The order of the low levels of He₄⁶⁺ (75° rhombus, R = 1.25 bohr)

Two electrons move in the continuum around fixed nuclei: He(1), He(2), He(3) and He(4) go round a rhombus of side R, whose angle at He(1) is 75°, where R = 1.25. In atomic units Ĥ = h₁ + h₂ + 1/r₁₂, with h = −∇²/2 − 2/r_He(1) − 2/r_He(2) − 2/r_He(3) − 2/r_He(4). Energies omit the nuclear repulsion, 4·4/1.25 + 4/1.522 + 4/1.983 ≈ 17.445. The point group is D2h, with He(1) at (0.99, 0, 0), He(2) at (0, 0.76, 0), He(3) at (−0.99, 0, 0) and He(4) at (0, −0.76, 0). Levels are numbered 1¹Ag, 2¹Ag, … in each sector. How much of their order can be proved?

Bounds are rounded outwards (lower ones down, upper ones up). Gaps come from the printed numbers.

The states of h below −2.6 are counted by the eigenvalues above 1 of its Birman–Schwinger kernel. Expanding that in 1540 Sturmians, with a bound on the rest, shows that eigenvalue number 13 is at most 0.951, so there are only 12: 4×ag + 2×b₃u + 2×b₂u + b₁u + b₁g + b₂g + b₃g. Gaussian orbitals |i⟩ approximate those, and b₁u + 2×b₃u + 3×ag + 2×b₂u + b₁g + b₂g + b₃g more allow for correlation. Bounds on their residuals prove h ≥ Σ eᵢ|i⟩⟨i| − 2.6(1 − P), where P projects on all 23. These are the main ones used below, with their radius about the centre of charge, their mean inverse distance from each kind of centre (which shows where they sit) and their e:

orbital | √⟨r²⟩ | ⟨1/r_He(1)⟩ | ⟨1/r_He(2)⟩ | e
1ag | 0.892 | 1.06 | 1.27 | −7.356
1b₃u | 1.14 | 1.43 | 0.83 | −5.943
1b₂u | 1.04 | 0.78 | 1.54 | −5.850
2ag | 1.26 | 1.25 | 1.04 | −4.671
1b₁u | 1.3 | 0.74 | 0.81 | −4.245
3ag | 1.7 | 0.65 | 0.77 | −3.497
1b₁g | 1.6 | 0.73 | 0.74 | −3.346

Without repulsion a configuration has its bare energy, the sum of its e. A state with an electron outside P is only known to lie above −7.356 − 2.6 = −9.956, a ceiling on every bound from these orbitals. Bazley's projection restores part of the repulsion: by Cauchy–Schwarz, 1/r₁₂ is at least the operator that is (Q r₁₂ Q)⁻¹ on a set Q of configurations and 0 elsewhere, so that replacement lowers every level. Here Q holds all 529 products, and the true Ĥ in the same space gives upper bounds (16 s). Each gap is relative to the level's distance below the one-electron ion at −7.355.

level | leading configuration (uncertified) | its bare energy | lower | upper | gap
1¹Ag | (1ag)² 98% | −7.356 − 7.356 = −14.712 | −13.721 | −13.681 | 0.63%
1³B₃u | 1ag 1b₃u over 99% | −7.356 − 5.943 = −13.299 | −12.611 | −12.600 | 0.21%
1³B₂u | 1ag 1b₂u over 99% | −7.356 − 5.850 = −13.206 | −12.483 | −12.472 | 0.21%
1¹B₃u | 1ag 1b₃u 97% | −7.356 − 5.943 = −13.299 | −12.262 | −12.200 | 1.3%
1¹B₂u | 1ag 1b₂u 97% | −7.356 − 5.850 = −13.206 | −12.088 | −12.012 | 1.6%
2¹Ag | 1ag 2ag 60% | −7.356 − 4.671 = −12.027 | −11.366 | −11.350 | 0.40%
1³Ag | 1ag 2ag over 99% | −7.356 − 4.671 = −12.027 | −11.292 | −11.266 | 0.66%
1³B₁g | 1b₃u 1b₂u over 99% | −5.943 − 5.850 = −11.793 | −11.054 | −11.039 | 0.41%
1¹B₁g | 1b₃u 1b₂u 96% | −5.943 − 5.850 = −11.793 | −11.043 | −11.020 | 0.63%
1³B₁u | 1ag 1b₁u 99% | −7.356 − 4.245 = −11.601 | −10.906 | −10.888 | 0.51%
3¹Ag | (1b₃u)² 55% | −5.943 − 5.943 = −11.886 | −10.859 | −10.776 | 2.4%
1¹B₁u | 1ag 1b₁u 98% | −7.356 − 4.245 = −11.601 | −10.780 | −10.733 | 1.4%
4¹Ag | (1b₂u)² 53% | −5.850 − 5.850 = −11.700 | −10.643 | −10.513 | 4.1%
2³Ag | 1ag 3ag 97% | −7.356 − 3.497 = −10.853 | −10.248 | −10.233 | 0.52%
5¹Ag | 1ag 3ag 91% | −7.356 − 3.497 = −10.853 | −10.147 | −10.100 | 1.7%
2³B₁g | 1ag 1b₁g 99% | −7.356 − 3.346 = −10.702 | −10.071 | −10.045 | 0.97%

The same calculation puts every other level at −10.013 or above, so exactly 9·1 + 7·3 = 30 states lie lower, counting each level's spin and spatial degeneracy. The proved order is 1¹Ag < 1³B₃u < 1³B₂u < 1¹B₃u < 1¹B₂u < 2¹Ag < 1³Ag < {1³B₁g, 1¹B₁g} < 1³B₁u < {3¹Ag, 1¹B₁u} < 4¹Ag < 2³Ag < 5¹Ag < 2³B₁g, with overlapping enclosures in braces. Repulsion puts 1³B₁u below 3¹Ag, although 1ag 1b₁u starts 0.285 above (1b₃u)².

Separate Temple–Lehmann bounds with correlated Gaussians narrow 1¹Ag to [−13.684566, −13.684453], 1³B₃u to [−12.6006506, −12.6005746], 1³B₂u to [−12.4732544, −12.4731723], 2¹Ag to [−11.35290, −11.35208], 3¹Ag to [−10.7883, −10.7866] and 4¹Ag to [−10.5396, −10.5361]. That sharpens the order to 1¹Ag < 1³B₃u < 1³B₂u < 1¹B₃u < 1¹B₂u < 2¹Ag < 1³Ag < {1³B₁g, 1¹B₁g} < 1³B₁u < 3¹Ag < 1¹B₁u < 4¹Ag < 2³Ag < 5¹Ag < 2³B₁g.

Where one configuration makes up at least half of both a triplet and a singlet of the same symmetry, the best of these enclosures test Hund's rule. The means are those of the pure configuration in each spin:

configuration | levels | ⟨r₁₂⟩ | ⟨1/r₁₂⟩ | singlet − triplet | lower level
1ag 1b₃u | 1³B₃u, 1¹B₃u | 1.58, 1.10 | 0.713, 1.18 | [0.3385746, 0.4006506] | triplet
1ag 1b₂u | 1³B₂u, 1¹B₂u | 1.50, 1.02 | 0.747, 1.30 | [0.3851723, 0.4612544] | triplet
1ag 2ag | 1³Ag, 2¹Ag | 1.47, 1.39 | 0.773, 1.03 | [−0.08690, −0.06008] | singlet
1b₃u 1b₂u | 1³B₁g, 1¹B₁g | 1.47, 1.45 | 0.767, 0.828 | [−0.004, 0.034] | undecided
1ag 1b₁u | 1³B₁u, 1¹B₁u | 1.57, 1.37 | 0.732, 0.929 | [0.108, 0.173] | triplet
1ag 3ag | 2³Ag, 5¹Ag | 1.81, 1.75 | 0.648, 0.814 | [0.086, 0.148] | triplet